A spin glass with unequal bonds on the square lattice, repeating every 20 sites

The infinite square lattice consists of the integer points (x, y), with metric R² = x² + y². Spins σ = ±1 have H = −Σ J σσ′, with bonds on the pairs at R² = 1. The couplings have periods (5,0) and (0,4). Counting x from 0 along each row, the rows y = 0 to 3 of a cell are abcde, fghij, klmno, pqrst. Two letters name a bond, which may cross into the next cell. Unless listed, J = 1.

Sample 1: J = −1 on bg, ej, et, gl; J = −2 on hi, in, mr, no; J = 2 on ap, bc, di, ds, ij, ko, kp, lm, lq, mn, pq, rs; J = −3 on cd; J = 3 on bq, cr, fj.
Sample 2: J = −1 on ab, di, ds, et, gl, ko, lm, ot; J = −2 on ch; J = 2 on bg, fk, hm, lq, rs, st; J = −3 on ij; J = 3 on ae, bc, cd, kl, mn.
Sample 3: J = −1 on et, fg, gh, hm, ko, mn, pq, pt, rs; J = −2 on bg, ij, kl, lm, ns; J = 2 on ab, cr, di; J = −3 on ap, gl, lq, st; J = 3 on ae, hi, kp, no, ot.
Sample 4: J = −1 on ab, ae, gl; J = −2 on cd, st; J = 2 on bc, de, et, ij, kp, lq, rs; J = −3 on pt; J = 3 on ds, ej, hi, kl, lm, ot.

Bound each sample's ground-state energy per cell, E₀, over all configurations of the infinite lattice.

Per cell, E = −S + 2W, where S is the sum of the strengths |J|, and W is that sum over the broken (positive) terms. A loop with a negative product of J is frustrated: it must break a bond. If such loops are weighted so that those through each term add to at most its strength, their total weight is at most W. Those tried here repeat no letter, and loops must close in the infinite lattice.

Sample 1 has S = 64. Its shortest candidates have 4 terms (abgf, aejf, aetp, bchg, cdsr, deji, dets, fglk, ghml, lmrq, mnsr, nots), and the best weights give W ≥ 8. Breaking bg, ej, gl, pt, qr, rs, st in every cell would pay for these, but gives aetokp no break. Allowing up to 6 terms (30 candidates) gives 9.
The certificate puts weight 2 on cdsr; 1 on aetp, bchg, deji, fglk, lmrq, nots, bcrmlq. So E₀ ≥ −64 + 2·9 = −46.
Setting σ = +1 only on d, i, j, o, r, s, t, and reversing all spins with each step of (5,0), breaks ae, bg, cr, de, gl, ns, qr, so W = 9 and E₀ = −46. The shortest loops proved 89% of W. A ground state can break terms with spare strength only at zero density, and here these are ab, af, ap, bq, cd, di, fj, hi, hm, ij, in, jo, ko, kp, mn, no, pq.

Sample 2 has S = 59. Its shortest candidates have 4 terms (abgf, abqp, aetp, bchg, cdsr, fglk, fjok, ijon, lmrq, nots), and the best weights give W ≥ 7. Breaking ap, cr, fg, gh, jo, lm, ns in every cell would pay for these, but gives bcdsrq no break. Allowing up to 6, 8 terms (36, 106 candidates) gives 15/2, 8.
The certificate puts weight 1 on bchg; 1/2 on abgf, abqp, aetp, cdsr, fglk, fjok, lmrq, nots, aejokf, bchmlg, bcdsrq, cdetsr, mnotsr, fjinstpk. So E₀ ≥ −59 + 2·8 = −43.
Setting σ = +1 only on h, i, m, n, o breaks ab, ds, et, gh, gl, jo, mr, ns, so W = 8 and E₀ = −43. The shortest loops proved 88% of W. Strength is spare on ae, bc, cd, ch, de, di, ej, hi, hm, ij, in, kl, kp, lq, mn, pq.

Sample 3 has S = 66. Its shortest candidates have 4 terms (aetp, cdsr, deji, fglk, fjok, ijon, klqp, mnsr), and the best weights give W ≥ 6.
The certificate puts weight 1 on aetp, deji, fglk, ijon, klqp, mnsr. So E₀ ≥ −66 + 2·6 = −54.
Setting σ = +1 only on e, g, j, m, q, r, s, and reversing all spins with each step of (5,0) or (0,4), breaks de, et, jo, kl, rs, so W = 6 and E₀ = −54.

Sample 4 has S = 63. Its shortest candidates have 4 terms (abgf, abqp, aejf, cdih, cdsr, dets, fglk, ghml, kotp, nots), and the best weights give W ≥ 8.
The certificate puts weight 2 on dets; 1 on abqp, aejf, cdih, cdsr, ghml, kotp. So E₀ ≥ −63 + 2·8 = −47.
Setting σ = +1 on the whole cell, and reversing all spins with each step of (5,0), breaks ab, cd, fj, gl, ko, st, so W = 8 and E₀ = −47. Strength is spare on bc, bg, ej, fg, fk, hi, ij, in, jo, kl, kp, lm, lq, mn, mr, no, ns, ot, pt, qr, rs.

All this took 0.3 s, with the cell's loops already listed.